Bottom of the lowest band, from local energies, in a centred rectangular lattice with plane group c2mm

A particle in the infinite continuum has H = −∇² + V, where

V = 2 C₁ − 0.8 C₂
C₁ = cos x cos y
C₂ = cos 2x cos 2y

The coordinates are the phases bᵢ·r of the conventional cell's reciprocal basis, so ∇² = ∂x² + 0.5∂y², with energies in units of ħ²b₁²/2m. Reciprocal vectors G = (h, j) have integer entries with h + j even, and |G|² = h² + 0.5j². Bound the least energy E₀, which is measured from V's mean.

Bounds are rounded outwards (lower ones down, upper ones up). Percentages come from the printed numbers.

Term by term, V ≥ v = −(2×1 + 0.8×1) = −2.8. To improve on E₀ ≥ −2.8, write H = (∇ + ∇S)†·(∇ + ∇S) + ε, with S real and periodic. Here ε = V + ∇²S − |∇S|² is the local energy of exp(−S). The first term is nonnegative and annihilates exp(−S), so min ε ≤ E₀ ≤ max ε (Barta).

Build S from C₁ and C₂. Each symmetrized wave C below has −∇²C = tC, so its coefficient in ∇Cᵢ·∇Cⱼ is that in CᵢCⱼ times (tᵢ + tⱼ − t)/2.

wave | t | size at most
C₁ | 1.5 | 1
C₂ | 6 | 1
C₃ = cos 2y | 2 | 1
C₄ = cos 2x | 4 | 1
C₅ = cos x cos 3y | 5.5 | 1
C₆ = cos 4y | 8 | 1
C₇ = cos 3x cos y | 9.5 | 1
C₈ = cos 3x cos 3y | 13.5 | 1
C₉ = cos 4x | 16 | 1
C₁₀ = cos 4x cos 4y | 24 | 1

C₁² = 1/4 + (1/4) C₃ + (1/4) C₄ + (1/4) C₂, so |∇C₁|² = 3/8 + (1/8) C₃ − (1/8) C₄ − (3/8) C₂
C₁C₂ = (1/4) C₁ + (1/4) C₅ + (1/4) C₇ + (1/4) C₈, so ∇C₁·∇C₂ = (3/4) C₁ + (1/4) C₅ − (1/4) C₇ − (3/4) C₈
C₂² = 1/4 + (1/4) C₆ + (1/4) C₉ + (1/4) C₁₀, so |∇C₂|² = 3/2 + (1/2) C₆ − (1/2) C₉ − (3/2) C₁₀

For S = s₁C₁ + s₂C₂, ε has mean −0.375 s₁² − 1.5 s₂², and its terms include C₁ times 2 − 1.5 s₁ − 1.5 s₁s₂ and C₂ times −0.8 − 6 s₂ + 0.375 s₁².

The coefficients 4/3 and −2/15 would make ∇²S cancel V. Tuned for a term-by-term estimate, S = 1.3 C₁ − 0.02 C₂ gives
ε = −0.63435 + 0.089 C₁ − 0.04625 C₂ − 0.21125 C₃ + 0.21125 C₄ + 0.013 C₅ − 0.0002 C₆ − 0.013 C₇ − 0.039 C₈ + 0.0002 C₉ + 0.0006 C₁₀.
The waves add up to at most 0.6238 in size, so E₀ ≥ −1.259.

Tuned for the true minimum, S = 1.3 C₁ gives
ε = −0.63375 + 0.05 C₁ − 0.16625 C₂ − 0.21125 C₃ + 0.21125 C₄.
At (π/2, 0), ε ≈ −0.890, and subdivision proves −0.897 ≤ ε ≤ −0.04 everywhere.

Since min ε is concave in S, it can be maximized numerically, and then proved by subdivision. The listed waves join S in order of their terms' sizes in the last ε above. The shortfall is measured from the upper end of −0.7002110 ≤ E₀ ≤ −0.7002109, which Ritz's method and a Schur complement give in 475 fully symmetric functions (the ground state is positive, so it has that symmetry).

waves in S | rounded coefficients of C₁, C₂ | E₀ ≥ | relative shortfall | time
C₁ and C₂ | 1.3, 0.003 | −0.872 | 25% | 17 ms
+ C₃, C₄ | 1.3, −0.02 | −0.742 | 6.0% | 25 ms
+ C₅, C₆, C₇ | 1.3, −0.02 | −0.726 | 3.7% | 38 ms
+ C₈, C₉, C₁₀ | 1.3, −0.02 | −0.7093 | 1.3% | 50 ms
+ 10 more from the previous row's ε | 1.3, −0.02 | −0.70081 | 0.086% | 0.4 s
+ 20 more from the previous row's ε | 1.4, −0.02 | −0.700224 | 0.0019% | 1.1 s

Add one wave to C₁ and C₂ and optimize again, for six of the eight others. C₃ with a rounded coefficient of −0.095 gives E₀ ≥ −0.784 (removing 51% of the shortfall), C₄ with 0.059 gives −0.849 (13%), C₅ with 0.030 gives −0.798 (43%) and C₆ with −0.0089 gives −0.837 (20%). C₇ and C₈ each remove little or nothing.

Second-order perturbation theory gives −2²×(1/4)/1.5 − 0.8²×(1/4)/6 ≈ −0.69333, which is provably too high, by about 0.98% of |E₀|.